O(3) quantum rotors on the Laves graph

Each site of the infinite Laves graph (the cubic (10,3)-a net) has a unit vector n with 3 components, whose squared angular momentum L² has levels l(l + 1). A site has 3 neighbours.
H = ½ Σ L_i² − ¼ Σ_⟨ij⟩ n_i·n_j.
Bound the ground-state energy per site, e.

Bounds are rounded outwards (lower ones down, upper ones up). Gaps come from the printed bounds.

Write the coupling as −(3/8)n·γn, where the matrix γ has 1/3 on bonds. Then −1 ≤ γ ≤ 1, and dropping L² gives e ≥ −3/8. Next give each bond the share |γ_ij| of its ends' kinetic energy. Its ground state is rotation invariant, and there it is |γ_ij| times the pendulum L² − ¾ cos θ, with cos θ = n_i·n_j, which is tridiagonal on the zonal harmonics C_l, since cos θ C_l = ((l + 1)C_(l+1) + l C_(l−1))/(2l + 1). Its off-diagonal entries are negative, so putting any positive numbers in place of the C_l bounds it by the least ratio of a row's value to its C_l. Successive ratios C_l/C_(l−1) = 0.121, 0.0494, 0.0276, 1, 1, … give at least −0.09084. The shares add up to ½ per site, so e ≥ −0.0455.

Completing a square gives L_i² ≥ div F_i − F_i² for any tangent field F_i. For a matrix B = b(γ), let F_i be the part of (Bn)_i tangent to the sphere, and s = n_i·(Bn)_i. Then L_i² ≥ 2(B_ii − s) + s² − (Bn)_i², and s² − 2s ≥ −1. What is left of H is a quadratic form in unit vectors, which its extreme eigenvalue bounds, so
e ≥ tr b − 1/2 − ½ max(b² + ¾γ),
with the trace taken per site and the maximum over −1 ≤ γ ≤ 1. Closed walks give tr γ² = 3/3² = 1/3, tr γ⁴ = 15/3⁴ and tr γ⁶ = 87/3⁶, while tr γ = tr γ³ = tr γ⁵ = 0.
b = 1.103 − 0.34γ has tr b = 1.103 and b² + ¾γ = 1.216609 − 0.00004γ + 0.1156γ² ≤ 1.3323, so e ≥ −0.0632.
b = 1.09 − 0.357γ − 0.067γ² has tr b ≈ 1.06767 and b² + ¾γ = 1.1881 − 0.02826γ − 0.018611γ² + 0.047838γ³ + 0.004489γ⁴ ≤ 1.1938, so e ≥ −0.0293.
b = 1.077 − 0.348γ − 0.066γ² − 0.023γ³ has tr b = 1.055 and b² + ¾γ = 1.159929 + 0.000408γ − 0.02106γ² − 0.003606γ³ + 0.020364γ⁴ + 0.003036γ⁵ + 0.000529γ⁶ ≤ 1.16, so e ≥ −0.0250.
The spherical model's b = √(1.139 − ¾γ) has tr b ≥ 1.04624 by Gauss quadrature, so e ≥ −0.0233.

From above, independent rotors with |ψ|² = exp(κ cos θ) have ⟨cos θ⟩ = m(κ) = coth κ − 1/κ and energy ¼κm − (3/8)m². No κ that was tried goes below 0. Let h = ¾γn. The Jastrow state |ψ|² = exp(½β Σ n·h) has, by parts, the energy (¼β − ½)⟨n·h⟩. Take β = 0.97. Given the neighbours, n·h has the mean |h|m(β|h|). As m(x)/x falls, |h| ≤ 3/4, and ⟨h²⟩ ≥ 3/16 by Griffiths' inequality, ⟨n·h⟩ ≥ ¼m(0.7275) ≥ 0.05858, and e ≤ −0.0150.

The table collects the lower bounds, by the degree of b. Gaps to −0.0150 are relative to the best trial state's |e|, 0.0150.
method | e ≥ | gap | seconds
single bonds | −0.0455 | 203% | –
degree 1 | −0.0632 | 321% | 0.005
degree 2 | −0.0293 | 95% | 0.009
degree 3 | −0.0250 | 67% | 0.01
degree 5 | −0.0234 | 56% | 0.02
degree 8 | −0.0233 | 55% | 0.03
square root | −0.0233 | 55% | 0.09
So −0.0233 ≤ e ≤ −0.0150. Second-order perturbation theory gives −(3/2 × 1/16)/6 ≈ −0.0156, which isn't excluded. Spin waves give −3/8 + 0.819 ≈ 0.44, above a trial state.

With the coupling scaled, and the better lower bound's gap relative to the size of the upper bound:
factor | e ≥ (bonds) | e ≥ (square root) | e ≤ | state | gap
1/8 | −0.000737 | −0.000368 | −0.000243 | Jastrow | 51%
1/4 | −0.00293 | −0.00147 | −0.00097 | Jastrow | 52%
1/2 | −0.01163 | −0.00585 | −0.00387 | Jastrow | 51%
2 | −0.168 | −0.092 | −0.055 | Jastrow | 67%
4 | −0.548 | −0.362 | −0.181 | product | 100%
16 | −3.81 | −3.23 | −2.92 | product | 11%